Three to six bosons with a Coulomb-plus-linear potential in two dimensions: energy bounds

N bosons move in the two-dimensional continuum at zero total momentum, with H = Σpᵢ²/2m + Σv(rᵢⱼ) and
v(r) = r − 4/r.
Units are ħ = m = 1. Bound the ground-state energy E for N = 3 to 6.

Bounds are rounded outwards (lower ones down, upper ones up), with pair levels rounded down, and ⟨h⟩ and its terms up. Percentages come from the printed numbers, and those after ≤ are rounded up.

Pair bounds. E is at least the number of pairs times the lowest level of h = −a∇² + v. Dropping each pair's overall motion gives a = 1/(N − 1); the Hall–Post identity Σ(pᵢ − pⱼ)² = NΣpᵢ² − (Σpᵢ)² drops nothing and gives a = 2/N. From above, exp(−Σrᵢⱼ²/2Ns) gives each pair ⟨h⟩ = a/2s + √(π/2) √s − 4 √(π/2)/√s. Percentages are gaps to the best upper bound, relative to the last trial state's ⟨T⟩, which is in the table of moments.

N = 3. With a = 0.5, E ≥ 3 × (−31.88) = −95.64 (43%); with a ≈ 0.6667, E ≥ 3 × (−23.84) = −71.52 (7.1%, 0.01 s). At s = 0.0175, E ≤ 3 × (19.05 − 37.73) = −56.04; a function of Σrᵢⱼ² reaches −63.42.

N = 4. With a ≈ 0.3333, E ≥ 6 × (−48.0) = −288.0 (67%); with a = 0.5, E ≥ 6 × (−31.9) = −191.4 (11%, <0.01 s). At s = 0.0099, E ≤ 6 × (25.26 − 50.26) = −150.00; a function of Σrᵢⱼ² reaches −163.04.

N = 5. With a = 0.25, E ≥ 10 × (−64.0) = −640.0 (81%); with a = 0.4, E ≥ 10 × (−40.0) = −400.0 (14%, 0.02 s). At s = 0.00635, E ≤ 10 × (31.50 − 62.81) = −313.10; a function of Σrᵢⱼ² reaches −333.33.

N = 6. With a = 0.2, E ≥ 15 × (−80.0) = −1200.0 (92%); with a ≈ 0.3333, E ≥ 15 × (−48.0) = −720.0 (15%, 0.01 s). At s = 0.00441, E ≤ 15 × (37.80 − 75.40) = −564.00; a function of Σrᵢⱼ² reaches −593.15.

Upper bounds from sums of K Gaussians exp(−Σcᵢⱼrᵢⱼ²), symmetrized as needed:
system | K | E ≤ | gap to the best lower bound | time
N = 3 | 1 | −56.04 | 23% | 0.01 s
N = 3 | 4 | −66.32 | 7.7% | 0.1 s
N = 3 | 12 | −66.71 | 7.1% | 0.2 s
N = 3 | 32 | −66.71 | 7.1% | 1.8 s
N = 4 | 1 | −150.0 | 24% | 0.01 s
N = 4 | 4 | −171.6 | 11% | 0.3 s
N = 4 | 10 | −172.2 | 11% | 1.1 s
N = 4 | 24 | −172.3 | 11% | 8.7 s
N = 5 | 1 | −313.1 | 25% | 0.02 s
N = 5 | 2 | −348.4 | 15% | 0.6 s
N = 5 | 6 | −351.7 | 14% | 4.5 s
N = 5 | 14 | −351.9 | 14% | 30 s
N = 6 | 1 | −564.2 | 25% | 0.1 s
N = 6 | 2 | −620.3 | 16% | 8.6 s
N = 6 | 4 | −624.0 | 15% | 29 s
N = 6 | 7 | −624.8 | 15% | 104 s
Temple's inequality is not used, as it needs ⟨H²⟩, which for this potential and these states diverges.

Uncertified moments, in h's lowest level / in the last trial state:
N | ⟨T⟩ | rms r | R: probability of r < R
3 | 72.50 / 67.71 | 0.2029 / 0.1976 | 0.044: 0.099 / 0.085; 0.14: 0.503 / 0.486; 0.39: 0.949 / 0.959
4 | 192.7 / 173.8 | 0.1526 / 0.1468 | 0.033: 0.099 / 0.078; 0.1: 0.476 / 0.448; 0.29: 0.946 / 0.962
5 | 401.0 / 353.9 | 0.1222 / 0.1167 | 0.026: 0.097 / 0.072; 0.084: 0.501 / 0.469; 0.24: 0.953 / 0.971
6 | 721.2 / 627.3 | 0.1019 / 0.09681 | 0.022: 0.099 / 0.071; 0.07: 0.501 / 0.465; 0.2: 0.953 / 0.973
Dividing ⟨h⟩'s excess by h's even-parity gap bounds the chance that a pair is outside that level: (−22.236 + 23.84)/22.25 ≤ 7.3% for N = 3, (−28.71 + 31.9)/29.1 ≤ 11% for N = 4, (−35.19 + 40.0)/36.2 ≤ 14% for N = 5 and (−41.65 + 48.0)/43.2 ≤ 15% for N = 6.

Results. For N = 3, −71.52 ≤ E ≤ −66.71. For N = 4, −191.4 ≤ E ≤ −172.3. For N = 5, −400.0 ≤ E ≤ −351.9. For N = 6, −720.0 ≤ E ≤ −624.8.